The magnetization curve of a spin-½ Heisenberg strip with two sites, one triangle and one square per cell

Each cell n ∈ ℤ has spins aₙ and bₙ of length ½ (ħ = 1), and

H = H₀ − h Sᶻ_total, with H₀ = Σₙ [aₙ·bₙ + bₙ·aₙ₊₁ + aₙ·aₙ₊₁ + bₙ·bₙ₊₂].

Bound M, the ground state's Sᶻ per cell, for h ≥ 0.

Bounds on energies, M and h are rounded outwards (lower ones down, upper ones up). Widths come from the printed bounds.

Let e(h) be the ground-state energy per cell. At h = 2.4, the translates of

K = 0.6 a₂·b₂ + 0.4 a₃·b₃ + 0.4 b₁·a₂ + 0.6 b₂·a₃ + a₂·a₃ + b₁·b₃ − 1.2 aᶻ₂ − 1.2 aᶻ₃ − 0.9 bᶻ₁ − 0.6 bᶻ₂ − 0.9 bᶻ₃

add up to H. The lowest sectors of K begin at −1.281 for total Sᶻ = −½ (10 states), −1.916 for ½ (10), −1.9 for 3/2 (5) and −1.4 for 5/2 (1). The lowest is a root of 250λ³ + 875λ² + 895λ + 261. So e(2.4) ≥ −1.916.

Below, L ≤ e comes in the same way from clusters of up to nine spins, with the best added operator that cancels between translates. These are separate certificates, which are not printed, and L(2.4) = −1.727 improves on the bound from K. A matrix-product state with ⟨H₀⟩ ≤ ε and magnetization m (both rounded safely) gives e ≤ U = ε − hm, rounded up. Reversing all spins shows that M ≥ 0 for h > 0. A ground state at h is a trial state at h′, so (h′ − h)M ≤ U(h) − L(h′), and the best h′ on each side gives the last column. A cluster certificate proves M = 1 for h > 3.367.

h | ε | m | U | L | proved M
0 | −0.9866 | 0 | −0.9866 | −1.087 | within ±0.20
0.3 | −0.9771 | 0.0686 | −0.9976 | −1.093 | 0 to 0.27
0.6 | −0.9395 | 0.1502 | −1.0296 | −1.117 | 0 to 0.34
0.9 | −0.8714 | 0.25 | −1.0964 | −1.163 | 0.01 to 0.38
1.2 | −0.8168 | 0.2963 | −1.1723 | −1.236 | 0.09 to 0.43
1.5 | −0.8168 | 0.2963 | −1.2612 | −1.33 | 0.16 to 0.50
1.8 | −0.6577 | 0.3939 | −1.3667 | −1.434 | 0.22 to 0.61
2.1 | −0.4509 | 0.5 | −1.5009 | −1.559 | 0.29 to 0.68
2.4 | −0.2685 | 0.5794 | −1.659 | −1.727 | 0.37 to 0.73
2.7 | −0.0537 | 0.6636 | −1.8454 | −1.919 | 0.47 to 0.79
3 | 0.2099 | 0.7559 | −2.0578 | −2.112 | 0.55 to 0.86
3.3 | 0.6784 | 0.9037 | −2.3038 | −2.314 | 0.64 to 0.99
3.6 | 1 | 1 | −2.6 | −2.6 | 1

At h = 1.8, the rows 0.9 and 2.4 give (−1.163 + 1.3667)/0.9 ≤ M ≤ (−1.3667 + 1.727)/0.6. That interval depends on the cluster (a run of sites in the order a₁, b₁, a₂, …) as follows. The row b₁…b₃ beats the −1.916 of K on the same cluster, because K has only simple weights and no other added operator.

best of up to three clusters of each length, by the sum of both L | L(0.9) | L(2.4) | M(1.8) | width, as a part of saturation | time
b₁…b₃ | −1.546 | −1.889 | 0 to 0.88 | 88% | 0.07 s
a₁…b₃ | −1.385 | −1.864 | 0 to 0.83 | 83% | 0.1 s
a₁…a₄ | −1.341 | −1.846 | 0.02 to 0.80 | 78% | 0.2 s
a₁…b₄ | −1.333 | −1.846 | 0.03 to 0.80 | 77% | 0.5 s
first table (up to 9 spins) | −1.163 | −1.727 | 0.22 to 0.61 | 39% | 5 s

The rounded table can't prove an exactly flat plateau, but it limits how wide one can be. A state of magnetization M has ⟨H₀⟩ ≥ L + hM for every row of the first table. To be a ground state it must lie at or below every trial energy, which is possible only between the fields listed here for chosen values of M.

M | ⟨H₀⟩ ≥ | lowest h | highest h
0 | −1.087 | 0 | (−0.8714 + 1.087)/0.25 ≤ 0.87
1/2 | −0.509 | (−0.509 + 0.8168)/(0.5 − 0.2963) ≥ 1.51 | (−0.0537 + 0.509)/(0.6636 − 0.5) ≤ 2.79